Completing the square for Li₂H₃⁸⁺ as a trigonal umbrella

Nucleus 1 (charge 3) is at (0,0,0); nuclei 2–4 (charge 1) are at height z = −0.72, 0.72 from the z axis, at azimuths 0°, 120° and 240°; nucleus 5 (charge 3) is at (0,0,0.72). They are held fixed. An electron in ℝ³, at distances r₁, …, r₅ from them, has H = −½Δ − 3/r₁ − 1/r₂ − 1/r₃ − 1/r₄ − 3/r₅ in atomic units. We bound its ground energy E from below by an inequality that holds point by point.

Bounds are rounded outwards (lower ones down, upper ones up), and the proved floor on W also leaves a small margin. Gaps, and the percentages of them closed, come from the printed numbers.

For any real vector field F, ‖∇ψ + Fψ‖² ≥ 0 shows that E is at least the infimum of W = V + ½div F − ½|F|², V being H's potential. With unit vectors uᵢ pointing away from the nuclei, div uᵢ = 2/rᵢ. So F = 3u₁ + u₂ + u₃ + u₄ + 3u₅ cancels V exactly, but reaches |F| = 9 far away and proves only E ≥ −40.5.

The point group C₃v makes the sites within {2–4} equivalent. The distances are
site | to 1 | to 2 | to 3 | to 4 | to 5
1 | 0 | 1.02 | 1.02 | 1.02 | 0.72
2 | 1.02 | 0 | 1.25 | 1.25 | 1.61
5 | 0.72 | 1.61 | 1.61 | 1.61 | 0

Keep those cusps but let F = Σ fᵢuᵢ weaken with tᵢ = rᵢ/(rᵢ + 1). Then V + ½div F = Σ [(fᵢ − Zᵢ)/rᵢ + ½uᵢ·∇fᵢ], Zᵢ being the charges. Tuning the coefficients, and then searching among round ones nearby, gives
f₁ = 3 − 2t₁ + 2t₁² + t₁(t₂+t₃+t₄) + 5t₁t₅,
f₂ = 1 − 3t₂ − 3t₂² − 0.5t₂t₁ + 1.5t₂(t₃+t₄) + 2t₂t₅,
f₅ = 3 − 3t₅ − 7.5t₅² + 4t₅t₁ − 0.5t₅(t₂+t₃+t₄),
and the others by symmetry. Far away every t is 1, so Σ fᵢ = 11 + 3×(−0.5) + (−5) = 4.5 and W = −10.125. At some nearer points, in floating point, with W from the two rounded columns before it:
point | all tᵢ | all fᵢ | V + ½div F | ½F² | W
centroid | 0.22 0.46 0.46 0.46 0.50 | 3.52 0.04 0.04 0.04 −0.29 | −6.261 | 5.028 | −11.289
midway 1–5 | 0.26 0.56 0.56 0.56 0.26 | 3.41 −0.47 −0.47 −0.47 1.74 | −9.501 | 0.125 | −9.626
midway 1–2 | 0.34 0.34 0.50 0.50 0.53 | 3.91 0.46 −0.19 −0.19 −0.36 | −6.045 | 4.590 | −10.635
midway 2–3 | 0.45 0.38 0.38 0.52 0.60 | 4.41 0.30 0.30 −0.26 −0.79 | −5.728 | 6.214 | −11.942
midway 2–5 | 0.26 0.45 0.54 0.54 0.45 | 3.61 0.13 −0.30 −0.30 0.30 | −6.678 | 5.646 | −12.324
At a nucleus W stays finite, but can depend on the direction of approach: −12.58 ± 0.19 at 1, −9.95 ± 2.72 at 2 and −12.01 ± 0.72 at 5. The lowest value that a search finds is −12.940, at the distances 0.81, 1.6, 1.6, 1.8, 0.32 from the nuclei. Points prove nothing between them, so interval arithmetic covers space, up to symmetry, with about 50000 boxes, and proves W ≥ −12.95 in all of them and beyond. Hence E ≥ −12.95.

W is concave in the coefficients, so tuning them is a convex problem. The proved floors below come from unrounded coefficients, tuned with a penalty on their size and a margin far away to spare boxes; the last column is the optimum without those, on sample points and uncertified. If ten million boxes give no proof, the penalty is raised, and the table counts only the last try. Gaps are measured from the top of −12.041 ≤ E ≤ −12.018, which 16 Sturmian shells give in 4.9 s.
terms in fᵢ | coefficients | E ≥ | gap/(−E) | boxes | time | optimum
tᵢ | 3 | −19.5 | 62% | 2000 | 0.7 s | −19.4
up to tᵢ² | 6 | −14.5 | 21% | 100000 | 0.8 s | −14.4
up to tᵢ⁴ | 12 | −13.7 | 14% | 2000000 | 5.6 s | −13.5
up to tᵢ², tᵢtⱼ | 13 | −12.32 | 2.5% | 2000000 | 12 s | −12.31
up to tᵢ³, tᵢtⱼ | 16 | −12.18 | 1.3% | 3000000 | 14 s | −12.17
up to tᵢ⁴, tᵢtⱼ, tᵢ²tⱼ, tᵢtⱼ² | 33 | −12.113 | 0.79% | 9000000 | 52 s | −12.069

From the optimum −14.4, two more powers of tᵢ close 38% of the gap, and the products tᵢtⱼ instead close 88%. Leaving out one product and its symmetric partners lowers the optimum −12.31 to −12.87 for t₁t₅ (0.72 apart), −12.57 for t₂t₅ (1.61 apart), −12.51 for t₁t₂ (1.02 apart) and −12.47 for t₂t₃ (1.25 apart).